Pairing of 5 active neutrons in the orbits above ¹⁰⁰Sn: quasi-spin bounds

Above a frozen core, the model keeps four levels (d5/2, g7/2, s1/2, d3/2) at ε = 0, 0.2, 2.4, 2.6 MeV, with room for 3, 4, 1, 2 time-reversed pairs. Of the 5 neutrons, one in d3/2 stays unpaired (seniority 1), and its fixed energy 2.6 is left out. With p_j pairs in level j, and S₊ = Σ S_j₊ creating a pair in any state,
H = 0.4 p₂ + 4.8 p₃ + 5.2 p₄ − G S₊S₋, G = 0.8 MeV.
Bound the lowest energy E in this sector.

Bounds are rounded outwards (lower ones down, upper ones up), and the terms that go into them to the safe side. Gaps come from the printed numbers, unless stated otherwise.

Blocking leaves Ω = 3, 4, 1, 1 places for 2 pairs. The levels are quasi-spins 3/2, 2, 1/2, 1/2, with S_j₊S_j₋ = p_j(Ω_j − p_j + 1). The Fermi sea p = (2, 0, 0, 0) gives E ≤ 0 − 0.8·(2·2) = −3.2. The total quasi-spin is ≤ 9/2, so its Casimir gives S₊S₋ ≤ 2·8 = 16 and E ≥ 0 − 0.8·16 = −12.8. The state φ that attains 16 fills each level to 2/9, and has energy (2/9)·11.6 − 12.8 ≤ −10.22.

Cooper pairs as bosons. Since p_j ≥ S_j₊S_j₋/Ω_j, Cauchy–Schwarz shows that each pair has at least the energy z, for any z < 0 with G Σ Ω_j/(2ε_j − z) ≤ 1. At z = −6.302 that sum is 0.8·(3/6.302 + 4/6.702 + 1/11.102 + 1/11.502) < 1, so E ≥ 2·(−6.302) ≥ −12.61.

Schur complement. The state φ draws 2 of 9 places without replacement, so its energy variance is (2·7/8)·[50.72/9 − (11.6/9)²] ≤ 6.956. Orthogonal to φ the quasi-spin is ≤ 7/2, so S₊S₋ ≤ 1·7 and H ≥ 0 − 0.8·7 = −5.6. With φ's energy rounded down, the lower root of (−10.223 − E)(−5.6 − E) = 6.956 gives E ≥ −11.419.

Two-level pieces. Write H as a sum of three pieces, each with one step of the spectrum and a share of G, so that E is at least the sum of their minima. With q pairs above level k, a piece is tridiagonal in q, for two quasi-spins that Perron–Frobenius makes maximal.
k | piece | quasi-spins | q | lowest ≥
1 | 0.4 q − 0.104 S₊S₋ | 3/2, 3 | 0 to 2 | −1.203
2 | 4.4 q − 0.664 S₊S₋ | 7/2, 1 | 0 to 2 | −9.389
3 | 0.4 q − 0.032 S₊S₋ | 4, 1/2 | 0 to 1 | −0.473
Piece 1 has diagonal (−0.416, −0.536, −0.24) and off-diagonal −0.104·(√24, √30). Shifted by 1.203, its pivots are 0.787, 0.337, 0.00061 > 0.
Piece 2 has diagonal (−7.968, −1.576, 7.472) and off-diagonal −0.664·(√24, √14). Shifted by 9.389, its pivots are 1.42, 0.366, 0.018 > 0.
Piece 3 has diagonal (−0.448, 0.112) and off-diagonal −0.032·(√14). Shifted by 0.473, its pivots are 0.0250, 0.012 > 0.
Summing all three, E ≥ −11.065.

Barta. No off-diagonal element of H is positive, so E is at least the least local energy Hψ/ψ of any ψ > 0. With the amplitude Π x_j^p_j on each placement of the 2 pairs, Hψ/ψ = Σ 2ε_j p_j − G[2 + (Σ p_j/x_j)(Σ (Ω_j − p_j) x_j)]. For x = 1, 0.9403, 0.5576, 0.5576, the five lowest of the 8 fillings p and the highest are
(0, 2, 0, 0): 0.8 − 0.8·(2 + 2.126981·5.9958) ≥ −11.0024
(2, 0, 0, 0): 0 − 0.8·(2 + 2·5.8764) ≥ −11.0023
(0, 0, 1, 1): 10 − 0.8·(2 + 3.586801·6.7612) ≥ −11.0009
(1, 1, 0, 0): 0.4 − 0.8·(2 + 2.063491·5.9361) ≥ −10.9993
(0, 1, 1, 0): 5.2 − 0.8·(2 + 2.8569·6.3785) ≥ −10.9782
(1, 0, 0, 1): 5.2 − 0.8·(2 + 2.79341·6.3188) ≥ −10.5208
So E ≥ −11.0024.

The projected BCS state (S₁₊ + 0.94 S₂₊ + 0.56 S₃₊ + 0.54 S₄₊)²|blocked⟩/2! has a squared norm of about 22.3, the t² coefficient of (1 + t)³ (1 + 0.8836 t)⁴ (1 + 0.3136 t) (1 + 0.2916 t). It has ⟨p⟩ ≈ 0.825, 0.990, 0.0958, 0.0894 and, from unrounded values, Σ 2ε_j⟨p_j⟩ ≤ 1.32102 and ⟨S₊S₋⟩ ≥ 15.34738, so E ≤ 1.32102 − 0.8·15.34738 ≤ −10.9568. Barta's least and greatest local energies Hψ/ψ for a converged ψ > 0 (8 components, 10 ms) give −10.9571 ≤ E ≤ −10.9570, with ⟨p⟩ ≈ 0.825, 0.992, 0.0945, 0.0879. That upper bound is a gain of 7.757 MeV on the sea, of which this projected state misses 0.0026%.

The column G = 0.8 gives the gap from each lower bound above to −10.9570, as a share of that gain. The other two use their own gains, and retuned, unrounded bounds.
method | G = 0.2 | G = 0.8 | G = 3.2 | time
Casimir | 76% | 24% | 6.5% | <1 ms
bosons | 31% | 21% | 6.1% | 60 ms
Schur | 111% | 6.0% | 0.10% | 4 ms
two-level pieces | 12% | 1.4% | 0.097% | 30 ms
Barta | 1.8% | 0.59% | 0.072% | 20 ms